Quantum Max Cut on a graph with 6 vertices and 7 edges, with weights

On 6 qubits, hᵢⱼ = (1 − SWAPᵢⱼ)/2 projects on a singlet. Bound the top eigenvalue λ of Σ w hᵢⱼ over the 7 edges:
w = 3 on 2–3, 2–4, 3–5, 4–5
w = 2 on 1–2, 5–6
w = 1 on 3–4

Bounds are rounded outwards (lower ones down, upper ones up). Percentages come from the printed bounds, and the share of λ that the matching achieves is rounded down.

Any state's score bounds λ from below. A maximum cut, {1,3,4,6} | {2,5}, misses 3–4, and scores 16/2 as a product state. Singlets on the matching 2–4, 3–5 leave 1/4 on the other edges, and score 6 + 11/4 = 8.75.

From above, a star of d edges has Σh ≤ (d+1)/2, so the positive parts of 2⟨h⟩ − 1 form a fractional matching. Its dual, yᵢ + yⱼ ≥ w with y = 5/2 on {2,5} and 1/2 on {3,4} (0 elsewhere), gives λ ≤ (17 + 6)/2 = 11.5.

Squares of Hermitian operators are nonnegative, and expand by h² = h and {hᵢⱼ, hᵢₖ} = (hᵢⱼ + hᵢₖ − hⱼₖ)/2. Images are under the 4 symmetries generated by (3 4) and (1 6)(2 5).
  (9 − 3h₁₂ − 5(h₂₃ + h₂₄))² = 81 − 30h₁₂ − 45(h₂₃ + h₂₄) − 7.5(h₁₃ + h₁₄) − 12.5h₃₄, weight 1, 2 images
The weighted sum is ≥ 0, with constant 2×81 = 162. Dropping non-edges, each coefficient of −h should reach 15w:
  1–2, 5–6: 30
  2–3, 2–4, 3–5, 4–5: 45
  3–4: 2×12.5 = 25
So λ ≤ 162/15 = 10.8.

Diagonalization certifies 10.60206 ≤ λ ≤ 10.60207. Measured from the lower end, the stars are 8.5% off and these squares 1.9%. At level k of a hierarchy, a semidefinite program finds the best sum of squares of degree-k polynomials in Paulis or swaps:
  Pauli level 1 (7 moments): λ ≤ 15.5001, 46% off
  swap level 1 (24 moments): λ ≤ 10.6399, 0.36% off
  Pauli level 2 (24 moments): λ ≤ 10.6097, 0.072% off
  swap level 2 (31 moments, 0.1 s): λ ≤ 10.60207, <0.001% off

Uncertified ⟨h⟩ at swap level 1 (in brackets, the top eigenstate), for one edge of each symmetry class: 0.56 (0.56) on 1–2, 0.70 (0.70) on 2–3, 0.00 (0.00) on 3–4.

Total spin 3 scores 0. For each lower total spin S, the top eigenvalue, and its bound from swap level 1 with ⟨hS²⟩ = S(S+1)⟨h⟩ imposed:
  S = 2, irrep [5,1], dimension 6 − 1 = 5: x/2 ≈ 6.646, where x² − 16x + 36 = 0; bound 6.646
  S = 1, irrep [4,2], dimension 15 − 6 = 9: x/2 ≈ 10.602, where x⁴ − 48x³ + 776x² − 4848x + 9360 = 0; bound 10.637
  S = 0, irrep [3,3], dimension 20 − 15 = 5: x/2 ≈ 10.162, where x² − 28x + 156 = 0; bound 10.163
Only S = 1 has a bound reaching λ.

By the printed squares alone, the matching achieves 8.75/10.8 ≥ 81.0% of λ.